Ground state of a quantum graph with one independent loop and eight Dirichlet ends

The wires are AD, DE, HJ, KO of length 1; AB, EH, HI, IK, KL, BO, FO of length 2; BC, EF, FG, GL, AO, DO, GO, IO, LO of length 4. On each, the Hamiltonian is −d²/dx². At an end marked O, ψ = 0. At the vertices A to L, ψ is continuous and its outgoing slopes add up to zero. Bound the lowest level λ₁.

Bounds are rounded outwards (lower ones down, upper ones up), and the tabulated energies are rounded up. Gaps come from the printed bounds.

The total length is 54, and cutting BC or HJ would isolate a part from O, so rearrangement onto an interval with one free end gives λ₁ ≥ π²/11664 ≥ 0.000846.

The torsion function w solves −w″ = 1. Its vertex values, named after the vertices, obey Σ(own − neighbour's)/ℓ = Σℓ/2, summed over a vertex's wires, of lengths ℓ:

7A − 2B − 4D = 14
−2A + 5B − C = 16
−B + C = 8
−4A + 9D − 4E = 12
−4D + 7E − F − 2H = 14
−E + 4F − G = 20
−F + 3G − L = 24
−E + 4H − I − 2J = 5
−2H + 5I − 2K = 16
−2H + 2J = 1
−I + 4K − L = 5
−G − 2K + 4L = 20

So (A, B, C, D, E, F, G, H, I, J, K, L) = (1804, 1598, 2526, 1952, 2240, 1638, 1992, 2305, 1674, 2363, 952, 1554)/116.

wire | ℓ | w, with x from the first end | maximum | ∫w | ∫w²
AB | 2 | 451/29 + 13x/116 − x²/2 | 15.56 at x = 13/116 | 29.994 | 450.4
AD | 1 | 451/29 + 103x/58 − x²/2 | 488/29 at D | 16.273 | 264.9
BC | 4 | 799/58 + 4x − x²/2 | 21.776 at C | 76.437 | 1483.4
DE | 1 | 488/29 + 173x/58 − x²/2 | 560/29 at E | 18.152 | 330.0
EF | 4 | 560/29 + 163x/232 − x²/2 | 19.56 at x = 163/232 | 72.195 | 1313.4
EH | 2 | 560/29 + 297x/232 − x²/2 | 20.13 at x = 297/232 | 39.848 | 794.0
FG | 4 | 819/58 + 641x/232 − x²/2 | 17.94 at x = 641/232 | 67.920 | 1157.8
GL | 4 | 498/29 + 245x/232 − x²/2 | 17.73 at x = 245/232 | 66.471 | 1110.8
HI | 2 | 2305/116 − 399x/232 − x²/2 | 19.87 at H | 34.968 | 616.4
HJ | 1 | 2305/116 + x − x²/2 | 20.37 at J | 20.204 | 408.2
IK | 2 | 837/58 − 245x/116 − x²/2 | 14.43 at I | 23.305 | 278.1
KL | 2 | 238/29 + 417x/116 − x²/2 | 13.40 at L | 22.270 | 252.5
AO | 4 | 451/29 − 219x/116 − x²/2 | 451/29 at A | 36.437 | 414.0
BO | 2 | 799/58 − 683x/116 − x²/2 | 13.78 at B | 14.443 | 136.0
DO | 4 | 488/29 − 64x/29 − x²/2 | 488/29 at D | 38.989 | 475.8
FO | 2 | 819/58 − 703x/116 − x²/2 | 14.12 at F | 14.787 | 142.6
GO | 4 | 498/29 − 133x/58 − x²/2 | 498/29 at G | 39.678 | 493.3
IO | 4 | 837/58 − 373x/232 − x²/2 | 14.43 at I | 34.195 | 363.2
KO | 1 | 238/29 − 447x/58 − x²/2 | 238/29 at K | 4.187 | 23.1
LO | 4 | 777/58 − 313x/232 − x²/2 | 13.40 at L | 32.126 | 319.3

For a positive function, the least value of −w″/w is a lower bound (Barta), so λ₁ ≥ 1/max w ≥ 0.04592. As a trial state, w gives λ₁ ≤ ∫w/∫w² ≈ 702.88/10827, at most 0.06492.

Grounding one more vertex (ψ = 0 there) gives a lowest level of at most λ₂. The new torsion function peaks at 16.92 for A, 18.37 for B, 19.60 for C, 16.41 for D, 673/38 for E, 20.83 for F, 21.42 for G, 19.78 for H, 20.81 for I, 20.44 for J, 21.45 for K and 21.55 for L. With D grounded it has A = 13/3, B = 49/6, C = 97/6, E = 69/10, F = 213/20, G = 157/10, H = 473/40, I = 43/4, J = 493/40, K = 141/20, L = 249/20 and peaks on GL, so Barta gives λ₂ ≥ 0.0609.

The energy of w is 702.88/10827 ≈ 0.06492, and its variance is 54/10827 − 0.06492² ≈ 0.000773. Temple's inequality needs λ₂ above that energy, so 0.0609 is of no use with w. Each further step solves −v″ = w and replaces w by v. The table gives its energy and variance, and Temple's bound both with λ₂ ≥ 0.0609 and with λ₂ ≥ 0.0841, which an exact count of levels proves.

step | upper | variance | lower, with 0.0609 | with 0.0841 | smaller gap/upper | time so far
1 | 0.06492 | 0.000773 | no bound | 0.02461 | 62% | <1 ms
2 | 0.06356 | 1.8×10⁻⁵ | no bound | 0.06268 | 1.4% | 3 ms
3 | 0.063343 | 5.1×10⁻⁶ | no bound | 0.06309 | 0.40% | 5 ms
4 | 0.063245 | 2.62×10⁻⁶ | no bound | 0.06311 | 0.21% | 8 ms

With the bound on λ₂ at 1.33 times the last energy, this converges slowly. On a wire of length ℓ, a solution of energy k² is fixed by its end values, which allows an exact count. The number of levels below k² is Σ⌊kℓ/π⌋ plus the number of negative Gaussian pivots of the vertex matrix with diagonal Σ cot kℓ and off-diagonals −1/sin kℓ.

Here every kℓ is below π, so only the pivots count.

k | pivots, A to L | count
0.2512 | 6.35, 3.60, 0.245, 4.63, 2.86, 2.60, 1.37, 5.63, 3.51, 0.396, 4.36, 0.0097 | 0
0.2513 | 6.35, 3.59, 0.244, 4.63, 2.86, 2.60, 1.36, 5.63, 3.51, 0.393, 4.34, −0.015 | 1

The count alone gives 0.063101 ≤ λ₁ ≤ 0.063152. The iteration's best lower bound is sharper, so in all 0.06311 ≤ λ₁ ≤ 0.063152.